Second-order perturbation theory made rigorous: a lower bound on the ³D° energy of Ar¹²⁺

In Ar¹²⁺, N = 6 electrons move around a fixed nucleus of charge Z = 18. In atomic units their nonrelativistic Hamiltonian is H = Σ h_i + Σ 1/r_ij, with h = −½∇² − Z/r and the second sum over the 15 pairs. We bound E, the lowest energy with total spin S = 1, orbital angular momentum L = 2 and odd parity, in the continuum and not just in a basis set. H conserves those and the z components of S and L, so we fix them all. States and levels of H always mean those of this sector. Working is shown rounded, but the final bounds have been verified in interval arithmetic from the exact integrals. Bounds on E are rounded outwards, and the windows between them come from the printed numbers. Some other working uses unrounded values, so its last digits may not match, and a number printed as zero may only be small.

Shells and pairs
The levels of h are −Z²/2n², which is −162 for the K shell (1s) and −40.5 for the L shell (2s and 2p). Call everything orthogonal to them external, or X. There h ≥ −Z²/18 = −18.0. The lowest occupation of the shells is K²L⁴, with a one-electron energy of −(3/2)Z² = −486. Its only ³D° term comes from the configuration 1s² 2s 2p³. Call it Φ. Here are the hydrogenic pair states ψ, with the mean number of pairs that Φ has in each. The last column is the squared norm of the part of ψ/r₁₂ in which both electrons are external.
pair | number | ⟨r₁₂⟩ | ⟨1/r₁₂⟩ | both external
1s² ¹S | 1 | 0.1215 | 11.25 | 62.1
1s2s ¹S | 1/2 | 0.3428 | 4.173 | 11.8
1s2s ³S | 3/2 | 0.3479 | 3.383 | 0.320
1s2p ¹P° | 3/2 | 0.2838 | 4.678 | 6.12
1s2p ³P° | 9/2 | 0.2990 | 4.063 | 1.42
2s² ¹S | 0 | 0.4703 | 2.707 | –
2s2p ¹P° | 1/2 | 0.3737 | 3.445 | 4.16
2s2p ³P° | 5/2 | 0.4948 | 2.391 | 0.516
2p² ¹S | 0 | 0.3796 | 3.902 | –
2p² ³P | 3/2 | 0.4010 | 2.953 | 1.17
2p² ¹D | 3/2 | 0.3924 | 3.333 | 4.16
The pairs 2s² ¹S and 2p² ¹S have the same symmetry. The element between them is 0.1049 for r₁₂.

The upper bound
Summed over the pairs, the repulsion is 11.25 + (1/2)·4.173 + (3/2)·3.383 + (3/2)·4.678 + (9/2)·4.063 + (1/2)·3.445 + (5/2)·2.391 + (3/2)·2.953 + (3/2)·3.333 = 60.8, so the hydrogenic state has the energy −425.2. With Z − q in place of Z in its orbitals, it has −(3/2)(Z² − q²) + 3.380(Z − q). That is least at q = 1.13, and gives E ≤ −427.0. Hydrogenic orbitals with the separate charges 17.6 for 1s, 16.5 for 2s and 15.3 for 2p, made orthogonal in order of n, give E ≤ −428.4.

Floors under the other states
Bazley's inequality says that 1/r₁₂ ≥ Π(Π r₁₂ Π)⁻¹Π for any projector Π on pair states. For each pair we may choose Π according to where the other electrons are, since that commutes with everything that acts on the pair. Take Π to project on the KK, KL or LL pair states, whichever makes the number of K electrons 2. The resulting Hamiltonian conserves the occupation of the shells. With two K electrons, each pair within the K and L shells keeps a repulsion of 1/⟨r₁₂⟩. The exception is 2s² ¹S with 2p² ¹S, whose 2 × 2 matrix has to be inverted. That gives them 2.266 and 2.808, with −0.6261 between them. All other pairs keep nothing.

In K²L³X, the K and L electrons must have spin 1/2 or 3/2. Of such terms, 1s² 2s² 2p with 1s² 2p³ ²P° keeps the least repulsion, 8.229 + 2.917 + 3·2.875 + (1/2)·3.524 + (3/2)·3.345 + 2.266 + (1/2)·2.676 + (3/2)·2.021 = 33.2 in 1s² 2s² 2p, likewise 36.3 in 1s² 2p³, and −0.5 between them. The lower eigenvalue of that matrix is 33.1. In the same way, each other occupation that occurs in the sector has a floor under its energy.
occupation | one-electron energy ≥ | lowest term | repulsion kept | floor
K²L³X | −463.5 | 1s² 2s² 2p with 1s² 2p³ ²P° | 33.1 | −430.4
K²L²X² | −441.0 | 1s² 2s² with 1s² 2p² ¹S | 21.9 | −419.1
KL⁵ | −364.5 | – | 0 | −364.5
KL⁴X | −342.0 | – | 0 | −342.0
KL³X² | −319.5 | – | 0 | −319.5
L⁵X | −220.5 | – | 0 | −220.5
L⁴X² | −198.0 | – | 0 | −198.0
Of the remaining occupations that symmetry doesn't rule out, K²LX³ has the lowest floor, −404.5.
Φ itself keeps a repulsion of 48.3, for an energy of −437.7. So far, then, E ≥ −437.8.

Treating Φ exactly
We needn't give up any repulsion in Φ. Let μ = ⟨Φ|H|Φ⟩ = −425.2, and let R = (H − μ)Φ be the residual. Divide the states orthogonal to Φ into parts, such that H is at least the operator that equals μ + g_c on part c, and let w_c be the squared norm of R in that part. For a state aΦ + Σ χ_c, completing the square in each χ_c gives
⟨H − μ + x⟩ ≥ x|a|² + Σ [2 Re(a⟨χ_c|R⟩) + (x + g_c)|χ_c|²] ≥ [x − Σ w_c/(x + g_c)]|a|².
So E ≥ μ − x whenever every x + g_c is positive and x ≥ Σ w_c/(x + g_c). This is the Feshbach–Schur, or Löwdin, bound. Each gap g_c is a floor less μ.

Since Φ is an eigenstate of Σ h_i, R is just the part of (Σ 1/r_ij)Φ that is orthogonal to Φ. Its weight in KL³X² is (1/2)·11.8 + (3/2)·0.320 + (3/2)·6.12 + (9/2)·1.42 = 21.9. Its weight in K²L³X can be estimated from the spherical mean Y(r) of the potential that an outer electron feels from the others. The external part of Y times its orbital has a squared norm of ⟨Y²⟩ less the part within K and L, which is 318.3 − 279.5 = 38.8 for 2s and 367.6 − 331.2 = 36.5 for 2p. That adds up to 148 over the outer electrons, and with exchange and the other moves it is 123. Its whole squared norm is the variance σ² = 255, and the lowest gap is g = −5.2. Temple's inequality needs a gap g well above zero, and is of no use here. Our inequality with a single part needs x(x − 5.2) = 255, or x = 18.8. But not all of R lies at the lowest floor. With one part for each occupation, x = 14.6:
part | weight w | gap g | w/(x + g)
K²L³X | 123 | −5.2 | 13.2
K²L²X² | 11.4 | 6.1 | 0.6
KL⁵ | 6.04 | 60.7 | 0.1
KL⁴X | 28.6 | 83.2 | 0.3
KL³X² | 21.9 | 105.7 | 0.2
L⁵X | 2.03 | 204.7 | 0.0
L⁴X² | 62.1 | 227.2 | 0.3

Step 1
We can divide a part further by the hydrogenic shell n of its external electrons, counting the continuum as n = ∞. Beyond shell n, each has h ≥ −Z²/2(n + 1)². At each step we try separating the next shell wherever we can, as far as n = 4 for one external electron and n = 3 for two.

Fixing the angular momentum l of a lone external electron fixes the parity of the others and limits their L, which can rule out their lowest term. In each part of K²L³X that isn't yet divided by l, we try separating the l with the most weight among those that would raise the floor.

The Hamiltonian H′ behind the floors discards D = H − H′ ≥ 0, whose mean in Φ is Δ = 60.8 − 48.3 = 12.5. With P = |Φ⟩⟨Φ|, our bound amounts to dropping (1 − P)D(1 − P). If we drop (1 − τP)D(1 − τP) instead, R is multiplied by τ, and Φ loses (1 − τ)²Δ. Writing s = Σ w_c/(x + g_c), the condition becomes x ≥ (1 − τ)²Δ + τ²s, which at the best τ is x ≥ sΔ/(s + Δ).

Of the seven divisions that we try, we list the best two.
try | x falls by
separate n = 3 in K²L³X | 2.1
separate l = 1 in K²L³X | 0.4
use the discarded repulsion | 5.4
So we use the discarded repulsion. Then x = 9.1, with s = 33.3.

Step 2
Of the seven divisions that we try, we list the best three.
try | x falls by
separate n = 3 in K²L³X | 1.0
separate l = 1 in K²L³X | 0.3
separate n = 3 in K²L²X² | 0.0
So we separate n = 3 in K²L³X. Then x = 8.1, with:
part | weight w | gap g | w/(x + g)
K²L³X with n = 3 for X | 40.3 | −5.2 | 13.9
K²L³X with n ≥ 4 for X | 82.7 | 2.6 | 7.7

Step 3
The floors don't need any repulsion in Φ. So where Π would put a pair's electron back in the L shell to make K²L⁴, we can instead project on pairs with that electron in shell n = 3. The largest eigenvalue of r₁₂ is under 13.62/Z with a K partner and 16.81/Z with an L partner, so that shell's floor in K²L³X rises by 18(2/13.62 + 3/16.81) = 5.9. But Φ then keeps only its KK repulsion, so Δ grows to 52.6.

Of the eight divisions that we try, we list the best three.
try | x falls by
separate l = 1 in K²L³X with n = 3 for X | 0.2
separate n = 4 in K²L³X | 0.1
separate l = 1 in K²L³X with n ≥ 4 for X | 0.0
let the n = 3 electron of K²L³X feel the repulsion | −1.7
So we separate l = 1 in K²L³X with n = 3 for X, for which the lowest term is 1s² 2s 2p² ⁴P. Then x = 7.9, with:
part | weight w | gap g | w/(x + g)
K²L³X with l = 1 and n = 3 for X | 32.1 | −4.2 | 8.8
K²L³X with l ≠ 1 and n = 3 for X | 8.28 | −5.2 | 3.1

Step 4
Of the seven divisions that we try, we list the best three.
try | x falls by
separate n = 4 in K²L³X | 0.2
separate l = 1 in K²L³X with n ≥ 4 for X | 0.0
separate n = 3 in K²L²X² | 0.0
let the n = 3 electron of K²L³X feel the repulsion | −1.8
We keep a try only if it lowers x by at least 0.2, before rounding. Here none does, so we stop.

The proof
Take x = 8.0. The lowest gap of any state is −5.2, so every x + g_c is positive, and Σ w_c/(x + g_c) = 32.060/3.7539 + 8.2769/2.7637 + 82.715/10.639 + 11.362/14.052 + 6.0416/68.661 + 28.632/91.161 + 21.938/113.66 + 2.0251/212.66 + 62.073/235.16 = 20.99. With Δ = 12.55, that makes sΔ/(s + Δ) = 7.85 ≤ x. So E ≥ μ − 8.0, with μ ≥ −425.2.

Result
−433.2 ≤ E ≤ −428.4. The window of 4.8 is 7.9% of the hydrogenic state's repulsion, where Bazley's inequality alone left 9.4.